The saturation field of a spin-½ Heisenberg strip with three sites, two triangles and five hexagons per cell

Each cell n ∈ ℤ has spins aₙ, bₙ and cₙ of length ½ (ħ = 1), and

H = H₀ − h Sᶻ_total, with H₀ = Σₙ [aₙ·bₙ + aₙ·aₙ₊₁ + bₙ·bₙ₊₁ + aₙ·bₙ₊₁ + bₙ·cₙ₊₁ + cₙ·aₙ₊₂].

Bracket h_sat, the least h at which the polarized state is a ground state.

Upper bounds are rounded up, after adding a tiny safety margin.

The polarized state has ⟨H₀⟩ = 1.5 per cell. A magnon (one spin lowered by a step) of momentum k costs an eigenvalue of h + T, where the Hermitian matrix T has

T_aa = −2.5 + cos k, T_bb = −2.5 + cos k, T_cc = −1, T_ab = 0.5 (1 + e^(ik)), T_ac = 0.5 e^(−2ik), T_bc = 0.5 e^(ik).

With u = cos k, det(h + T) = h³ + 2uh² − 6h² + u²h − 7.5uh + 10.25h + 2u⁴ + u³ − 3u² + 4.25u − 4.25. This is h(h − 1.5)(h − 2.5) at k = 0 and (h − 3.5)(h² − 4.5h + 3) at k = π. Over all k, the largest root in h occurs at k ≈ 0.847π. Below it a magnon lowers the energy, so h_sat ≥ h₁ ≈ 3.80271.

For each spin let ν = ½ − Sᶻ and β = S⁺. Then, summing the quadratic form over sites, H = const + β†(h + T)β + V, with

V = Σₙ [ν(aₙ)ν(bₙ) + ν(aₙ)ν(aₙ₊₁) + ν(bₙ)ν(bₙ₊₁) + ν(aₙ)ν(bₙ₊₁) + ν(bₙ)ν(cₙ₊₁) + ν(cₙ)ν(aₙ₊₂)].

Every part is nonnegative at h₁, so h_sat = h₁ exactly.

For comparison, H is the sum of the translates of

K = (1/2) (a₂·b₂ + a₃·b₃) + a₂·a₃ + b₂·b₃ + a₂·b₃ + b₂·c₃ + c₁·a₃ − h[(1/2) (aᶻ₂ + aᶻ₃ + bᶻ₂ + bᶻ₃) + (1/3) (cᶻ₁ + cᶻ₂ + cᶻ₃)],

whose polarized state lies below all its states with 1, 2, 3 and 4 magnons beyond h ≈ 4.00000, 3.716, 2.955 and 2.342 respectively (no larger number needs more than the highest of these), so h_sat ≤ 4.00001. Adding to K the best terms that cancel between translates gives 3.80272.

With coupling g on cₙ·aₙ₊₂, the cluster a₁…c₃ confirms each h₁ as h_sat to 0.00001:

g | h₁ | reached at
−1 | 3.5748 | k = π
0.25 | 3.5952 | k ≈ 0.893π
0.5 | 3.6391 | k ≈ 0.861π
1.5 | 4.0688 | k ≈ 0.857π
2 | 4.4142 | k ≈ 0.875π
3 | 5.2325 | k ≈ 0.922π